Binary alloy on the flattened diamond lattice, with V₁, V₂, V₃ and V₄

The infinite flattened diamond lattice has sites (0,0,0), (1,1,1), repeated with periods (0,0,4), (2,0,2) and (0,2,2), with metric R² = 7x² + 7y² + z². Each site has an occupation n = 0 or 1, and H = Σ V nᵢnⱼ, counting each pair once, with couplings labelled by symmetry class. A solute atom has n = 1, and a host atom n = 0.

class | R² | example | pairs per site
1 | 15 | (0,0,0) to (1,1,1) | 2
2 | 16 | (0,0,0) to (0,0,4) | 1
3 | 23 | (0,0,0) to (−1,1,3) | 2
4 | 32 | (0,0,0) to (2,0,2) | 4

Bound the least energy per site E₀ at each concentration θ from 0 to 1/2, for (V₁, V₂, V₃, V₄) = (12, 3, 9, 8), (12, 9, 7, 4), (20, 9, 12, 4), (4, 1, 3, 1) and (8, 7, 4, 4).

With spatial averages θ = ⟨n⟩ and P = ⟨nᵢnⱼ⟩, the energy per site is E = 2V₁P₁ + V₂P₂ + 2V₃P₃ + 4V₄P₄. An inequality that holds in every state of a small cluster can be averaged over all the cluster's symmetry images. That makes it a linear constraint on these moments in any configuration, periodic or not. Below, a, b, c, … are the values on a cluster's sites, in order, and brackets give the classes of their pairs. Coexisting domains of two structures attain the chord between their points (θ, E). Kanamori's method proves a chord to be E₀ by writing E minus the chord as a sum of nonnegative terms.

For (12, 3, 9, 8), E = 24P₁ + 3P₂ + 18P₃ + 32P₄. A search of periodic cells suggests these structures, with moments (θ, P₁, P₂, P₃, P₄):
I: the pure host; (0, 0, 0, 0, 0); E = 0
II: solute atoms only where z ≡ 0 mod 5 (10-site cell, space group I4₁/amd); (1/5, 0, 0, 0, 0); E = 0
III: solute atoms only where z ≡ 1 mod 4 (4-site cell, space group P-4m2); (1/4, 0, 1/4, 0, 0); E = 3/4
IV: solute atoms only where z ≡ 0, 1 mod 5 (10-site cell, space group I4₁/amd); (2/5, 1/5, 1/5, 0, 0); E = 27/5
V: solute atoms only where z ≡ 0, 3 mod 4 (4-site cell, space group Pmma); (1/2, 1/4, 1/2, 1/4, 0); E = 12

Chord I–II is exact, as E = 24P₁ + 3P₂ + 18P₃ + 32P₄ ≥ 0.
On the 5-site cluster a (0,0,0), b (1,1,1), c (2,0,2), d (1,−1,3), e (0,0,4) [ab, bc, cd, de in class 1; ae in 2; ad, be in 3; ac, bd, ce in 4], the integer N = a+b+c+d+e has ⟨N⟩ = 5θ and ⟨N²⟩ = 5θ + 8P₁ + 2P₂ + 4P₃ + 6P₄, so (N−1)(N−2) ≥ 0 gives L₁ = 1 − 5θ + 4P₁ + P₂ + 2P₃ + 3P₄ ≥ 0.
Chord II–III is exact, as E − (15θ − 3) = 3L₁ + 12P₁ + 12P₃ + 23P₄ ≥ 0.
On the tetrahedron a (1,−1,−1), b (0,0,0), c (1,1,1), d (2,0,2) [ab, bc, cd in 1; ad in 3; ac, bd in 4], N = a+b+c+d has ⟨N⟩ = 4θ and ⟨N²⟩ = 4θ + 6P₁ + 2P₃ + 4P₄, so (N−1)(N−2) ≥ 0 gives L₂ = 1 − 4θ + 3P₁ + P₃ + 2P₄ ≥ 0.
Chord III–IV is exact, as E − (31θ − 7) = 3L₁ + 4L₂ + 8P₃ + 15P₄ ≥ 0.
On (0,0,0), (2,0,2), (0,0,4) [ac in 2; ab, bc in 4], (a+b+c−1)(a+b+c−2) ≥ 0 gives L₃ = 1 − 3θ + P₂ + 2P₄ ≥ 0.
On (2,0,−2), (0,0,0), (1,1,1) [bc in 1; ac in 3; ab in 4], (a+b+c−1)(a+b+c−2) ≥ 0 gives L₄ = 1 − 3θ + P₁ + P₃ + P₄ ≥ 0.
Chord IV–V is exact, as E − (66θ − 21) = 3L₂ + 3L₃ + 15L₄ + 5P₄ ≥ 0.

The formation energies E − 77θ are −77/5 (II), −37/2 (III), −127/5 (IV) and −53/2 (V). A linear program at fixed θ also bounds E₀, starting from the range that the one-site moment leaves each term alone (Fréchet's inequalities). The table gives its bound at the θ of II, III, IV and V as larger clusters are admitted, and the worst gap there, relative to the 29/4 by which V beats a random arrangement with the same θ, which has E = 77/4.

θ | 1/5 | 1/4 | 2/5 | 1/2 | gap
each term alone (Fréchet) | 0 | 0 | 0 | 0 | 166%
plus L on ≤ 3 sites | 0 | 0 | 21/5 | 21/2 | 21%
plus L on ≤ 4 sites | 0 | 0 | 27/5 | 12 | 10%
plus L on ≤ 5 sites | 0 | 3/4 | 27/5 | 12 | 0

For (12, 9, 7, 4), E = 24P₁ + 9P₂ + 14P₃ + 16P₄. The candidates are:
I: θ = 0, E = 0
II: θ = 1/5, E = 0
VI: solute atoms only where z ≡ 0, 2 mod 7 (14-site cell, space group I4₁/amd); (2/7, 0, 0, 0, 1/7); E = 16/7
VII: solute atoms only where z ≡ 0, 2 mod 5 (10-site cell, space group I4₁/amd); (2/5, 0, 0, 1/5, 1/5); E = 6
VIII: solute atoms only where z ≡ 0, 1, 2 mod 6 (6-site cell, space group I-4m2); (1/2, 1/3, 1/6, 0, 1/6); E = 73/6

Chord I–II is exact, as E = 24P₁ + 9P₂ + 14P₃ + 16P₄ ≥ 0.
Chord II–VI is exact, as E − ((80/3)θ − 16/3) = (16/3)L₁ + (8/3)P₁ + (11/3)P₂ + (10/3)P₃ ≥ 0.
On the tetrahedron a (0,0,0), b (1,1,1), c (−1,1,3), d (0,0,4) [ab, cd in 1; ad in 2; ac, bd in 3; bc in 4], N = a+b+c+d has ⟨N⟩ = 4θ and ⟨N²⟩ = 4θ + 4P₁ + 2P₂ + 4P₃ + 2P₄, so (N−1)(N−2) ≥ 0 gives L₅ = 1 − 4θ + 2P₁ + P₂ + 2P₃ + P₄ ≥ 0.
Chord VI–VII is exact, as E − ((65/2)θ − 7) = (9/2)L₁ + (5/2)L₅ + P₁ + 2P₂ ≥ 0.
On (0,0,0), (1,1,1), (0,0,4) [ab in 1; ac in 2; bc in 3], (a+b+c−1)(a+b+c−2) ≥ 0 gives L₆ = 1 − 3θ + P₁ + P₂ + P₃ ≥ 0.
On the sites of L₁, N = a+b+c+d+e has ⟨N⟩ = 5θ and ⟨N²⟩ = 5θ + 8P₁ + 2P₂ + 4P₃ + 6P₄, so (N−2)(N−3) ≥ 0 gives L₇ = 3 − 10θ + 4P₁ + P₂ + 2P₃ + 3P₄ ≥ 0.
On a (1,−1,−1), b (0,0,0), c (1,1,1), d (2,0,2), e (1,−1,3), f (0,0,4), add these lines, whose means follow the arrows:
  −3(a + f) − 4(b + c + d + e) → −22θ
  2(bc + cd + de) + ab + ef → 8P₁
  3(ae + bf) → 6P₂
  2(ad + be + cf) → 6P₃
  2(ac + bd + ce + df) → 8P₄
Over 2⁶ states the least sum is −6, so L₈ = 3 − 11θ + 4P₁ + 3P₂ + 3P₃ + 4P₄ ≥ 0.
Chord VII–VIII is exact, as E − ((185/3)θ − 56/3) = (1/6)L₅ + 3L₆ + (29/6)L₇ + (1/3)L₈ ≥ 0.
The formation energies E − 63θ are −63/5 (II), −110/7 (VI), −96/5 (VII) and −58/3 (VIII). At θ = 2/5 the linear program's bound, with Fréchet's inequalities always kept, drops from 6 to 269/45 without L₅. No other single L matters there.

For (20, 9, 12, 4), E = 40P₁ + 9P₂ + 24P₃ + 16P₄. The candidates are:
I: θ = 0, E = 0
II: θ = 1/5, E = 0
VI: θ = 2/7, E = 16/7
IX: solute atoms only where z ≡ 1, 3 mod 6 (6-site cell, space group I-4m2); (1/3, 0, 1/6, 0, 1/6); E = 25/6
X: solute atoms only where x ≡ 1 mod 2 (2-site cell, space group I-4m2); (1/2, 0, 1/2, 0, 1/2); E = 25/2

Chord I–II is exact, as E = 40P₁ + 9P₂ + 24P₃ + 16P₄ ≥ 0.
Chord II–VI is exact, as E − ((80/3)θ − 16/3) = (16/3)L₁ + (56/3)P₁ + (11/3)P₂ + (40/3)P₃ ≥ 0.
Chord VI–IX is exact, as E − ((79/2)θ − 9) = (7/2)L₁ + (11/2)L₅ + 15P₁ + 6P₃ ≥ 0.
Chord IX–X is exact, as E − (50θ − 25/2) = (7/2)L₂ + 9L₅ + (23/2)P₁ + (5/2)P₃ ≥ 0.
The formation energies E − 89θ are −89/5 (II), −162/7 (VI), −51/2 (IX) and −32 (X).

For (4, 1, 3, 1), E = 8P₁ + P₂ + 6P₃ + 4P₄. The candidates are:
I: θ = 0, E = 0
II: θ = 1/5, E = 0
III: θ = 1/4, E = 1/4
IX: θ = 1/3, E = 5/6
X: θ = 1/2, E = 5/2

Chord I–II is exact, as E = 8P₁ + P₂ + 6P₃ + 4P₄ ≥ 0.
Chord II–III is exact, as E − (5θ − 1) = L₁ + 4P₁ + 4P₃ + P₄ ≥ 0.
Chord III–IX is exact, as E − (7θ − 3/2) = L₁ + (1/2)L₂ + (5/2)P₁ + (7/2)P₃ ≥ 0.
Chord IX–X is exact, as E − (10θ − 5/2) = (3/2)L₂ + L₅ + (3/2)P₁ + (5/2)P₃ ≥ 0.
The formation energies E − 19θ are −19/5 (II), −9/2 (III), −11/2 (IX) and −7 (X).

For (8, 7, 4, 4), E = 16P₁ + 7P₂ + 8P₃ + 16P₄. The candidates are:
I: θ = 0, E = 0
II: θ = 1/5, E = 0
XI: solute atoms only where z ≡ 0 mod 3 (6-site cell, space group I4₁/amd); (1/3, 0, 0, 1/3, 0); E = 8/3
IV: θ = 2/5, E = 23/5
XII: solute atoms only where x + y − z ≡ 0, 5 mod 8 (4-site cell, space group C2/m); (1/2, 1/8, 0, 3/8, 1/4); E = 9

Chord I–II is exact, as E = 16P₁ + 7P₂ + 8P₃ + 16P₄ ≥ 0.
Chord II–XI is exact, as E − (20θ − 4) = 4L₁ + 3P₂ + 4P₄ ≥ 0.
On the tetrahedron a (0,0,0), b (1,1,1), c (2,0,2), d (0,0,4) [ab, bc in 1; ad in 2; bd in 3; ac, cd in 4], N = a+b+c+d has ⟨N⟩ = 4θ and ⟨N²⟩ = 4θ + 4P₁ + 2P₂ + 2P₃ + 4P₄, so (N−1)(N−2) ≥ 0 gives L₉ = 1 − 4θ + 2P₁ + P₂ + P₃ + 2P₄ ≥ 0.
Chord XI–IV is exact, as E − (29θ − 7) = 2L₁ + L₃ + 4L₉ ≥ 0.
On a (1,1,−3), b (2,0,−2), c (1,−1,−1), d (0,0,0), e (1,1,1), f (2,0,2), g (1,−1,3), k (0,0,4), add:
  −(a + k) − 2(b + g) − 3(c + d + e + f) → −18θ
  ab + bc + cd + de + ef + fg + gk → 7P₁
  ae + bf + cg + dk → 4P₂
  be + cf + dg → 3P₃
  2(ce + df) + ac + bd + eg + fk → 8P₄
Over 2⁸ states the least sum is −5, so L₁₀ = 5 − 18θ + 7P₁ + 4P₂ + 3P₃ + 8P₄ ≥ 0.
On a (0,0,−4), b (1,1,−3), c (2,0,−2), d (1,−1,−1), e (0,0,0), f (1,1,1), g (2,0,2), k (1,−1,3), l (0,0,4), add:
  −l − 2(a + b + k) − 3(c + f + g) − 4d − 5e → −25θ
  2de + ab + bc + cd + ef + fg + gk + kl → 9P₁
  2ae + bf + cg + dk + el → 6P₂
  ad + be + cf + dg + ek → 5P₃
  2(ce + df + eg) + ac + bd + fk + gl → 10P₄
Over 2⁹ states the least sum is −7, so L₁₁ = 7 − 25θ + 9P₁ + 6P₂ + 5P₃ + 10P₄ ≥ 0.
Chord IV–XII is exact, as E − (44θ − 13) = L₃ + (8/3)L₇ + (1/3)L₁₀ + (1/3)L₁₁ ≥ 0.
The formation energies E − 47θ are −47/5 (II), −13 (XI), −71/5 (IV) and −29/2 (XII).

The searches whose results were kept took 0.4 s, with candidate clusters and inequalities already listed.